Contact forces on a line: energy bounds for AAABC with masses 1 : 2 : 3

Particles on a continuous line, at zero total momentum, have H = Σpᵢ²/2mᵢ − Σgᵢⱼ δ(xᵢ − xⱼ), with ħ = 1, masses m_A = 1, m_B = 2 and m_C = 3, and couplings g_AA = 2, g_AB = 2, g_AC = 3 and g_BC = 3. Like particles are bosons. Bound the bottom E of the spectrum of AAABC, and test its stability.

Bounds given as decimals are rounded outwards (lower ones down, upper ones up), and decimal values of ε down. Percentages come from the printed numbers.

Pairs. If the kinetic energy is shared out as Σaᵢⱼpᵢⱼ², with pᵢⱼ conjugate to xᵢ − xⱼ, each attractive pair contributes at least −g²/4a. With μ the reduced mass, the naive a = 1/(8μ) drops the pairs' overall motion, and Hall and Post's a = (mᵢ + mⱼ)/(2μΣm) does not. Their optimized version also mixes spectators' momenta into each pᵢⱼ (particles are numbered alphabetically). Percentages are gaps to the best upper bound, relative to its size.
The attractive pairs AA, AB, AC and BC get a = (1/4, 3/16, 1/6, 5/48) and E ≥ 3 × (−4) + 3 × (−16/3) + 3 × (−27/2) − 108/5 = −901/10 (115%), or a = (1/4, 9/32, 1/3, 25/96) and E ≥ 3 × (−4) + 3 × (−32/9) + 3 × (−27/4) − 216/25 ≥ −51.56 (23%). With p₁₂ = (p₁ − p₂)/2, p₁₄ = (p₁ − p₄)/2 − (1/7)(p₂ + p₃) − (13/84)p₅, p₁₅ = (p₁ − p₅)/2 − (1/4)(p₂ + p₃) − (19/72)p₄ and p₄₅ = (p₄ − p₅)/2 − (3/23)(p₁ + p₂ + p₃), the shares can be a = (0.27476, 0.24102, 0.34545, 0.27270), rounded down, and E ≥ −51.16 (22%).

Orderings. Cut space into the orderings of the particles, and split each contact's g into shares y and y′ for the two orderings that meet there. In one ordering, give the particles numbers u that step up by y from left to right. Completing the squares |∂ᵢΨ + 2mᵢuᵢΨ|², with Σmu shifted to 0, absorbs those shares and leaves the energy ε = −2[Σmu² − (Σmu)²/Σm], so E ≥ min ε. One choice is y = g/2. Another is Barta's, 2mᵢuᵢ = −∂ᵢ ln ψ for ψ = exp(−Σκᵢⱼ|xᵢ − xⱼ|) with κ = μg, and then ε is ψ's local energy. Mirror images are counted together.
Here κ = 1 (AA), 4/3 (AB), 9/4 (AC) and 18/5 (BC).
ordering | ε for y = g/2 | 2mu from ψ | its ε
AAABC | −655/16 | −67/12, −43/12, −19/12, 2/5, 207/20 | −41.16
AAACB | −727/16 | −67/12, −43/12, −19/12, 63/20, 38/5 | −1889/48
AABAC | −671/16 | −67/12, −43/12, −34/15, 13/12, 207/20 | −41.74
AABCA | −583/16 | −67/12, −43/12, −34/15, 117/20, 67/12 | −44.59
AACAB | −719/16 | −67/12, −43/12, −27/20, 35/12, 38/5 | −41.01
AACBA | −607/16 | −67/12, −43/12, −27/20, 74/15, 67/12 | −43.99
ABAAC | −743/16 | −67/12, −74/15, −11/12, 13/12, 207/20 | −40.54
ABACA | −647/16 | −67/12, −74/15, −11/12, 117/20, 67/12 | −43.39
ACAAB | −767/16 | −67/12, −117/20, 11/12, 35/12, 38/5 | −40.41
BAAAC | −871/16 | −38/5, −35/12, −11/12, 13/12, 207/20 | −37.56
Halving is limited by BAAAC, where u = (0, 1, 2, 3, 9/2) and E ≥ −2[299/4 − (39/2)²/8] = −871/16 (30%). Barta's choice is limited by AABCA, and gives E ≥ −44.59 (6.4%).

Best shares. Maximizing min ε, with y + y′ ≥ g at each contact, is a convex problem, whose solution is rounded here. The last column compares its multipliers with the orderings' probabilities in the best one-term trial state shown below, each rounded so that they add up to 1.
ordering | y | ε | probability
AAABC | 1, 1, 0.981, 1.57 | −41.96 | 0.079 / 0.081
AAACB | 1, 1, 1.396, 1.43 | −41.95 | 0.104 / 0.110
AABAC | 1, 1.197, 1.019, 1.315 | −41.93 | 0.076 / 0.076
AABCA | 1, 1.183, 1.522, 1.685 | −41.95 | 0.150 / 0.141
AACAB | 1, 1.562, 1.604, 0.616 | −41.95 | 0.108 / 0.112
AACBA | 1, 1.536, 1.478, 1.384 | −41.94 | 0.162 / 0.153
ABAAC | 1.412, 0.803, 1, 1.299 | −41.96 | 0.065 / 0.066
ABACA | 1.398, 0.817, 1.464, 1.701 | −41.94 | 0.128 / 0.123
ACAAB | 1.719, 1.438, 1, 0.602 | −41.94 | 0.085 / 0.090
BAAAC | 0.588, 1, 1, 1.281 | −41.95 | 0.043 / 0.048
So E ≥ −41.96, and with six decimals in y, E ≥ −41.942 (0.052%, 0.1 s).

Upper bounds. The state exp(−Σ c × gap between neighbours) is continuous if each rate c depends only on the two groups that the gap separates, and an ordering then has weight Π1/c, as does its mirror image.
Barta's ψ has c = 67/12 (A|AABC), 38/5 (B|AAAC), 207/20 (C|AAAB), 55/6 (AA|ABC), 631/60 (AB|AAC), 343/30 (AC|AAB) and 43/4 (BC|AAA), and the weighted mean of its unrounded ε gives E ≤ −41.88. A sum of six such terms gives −41.920 (2.9 s).

Result. The same method bounds the fragments, whose energies are the break-up thresholds. For the whole cluster, −41.942 ≤ E ≤ −41.920. The thresholds obey E(AABC) ≥ −24.718, E(AAAC) ≥ −20.591, E(ABC) + E(AA) ≥ −13.870 and E(AAAB) ≥ −11.665, and the rest are no lower than the last, so AAABC is stable by at least 17.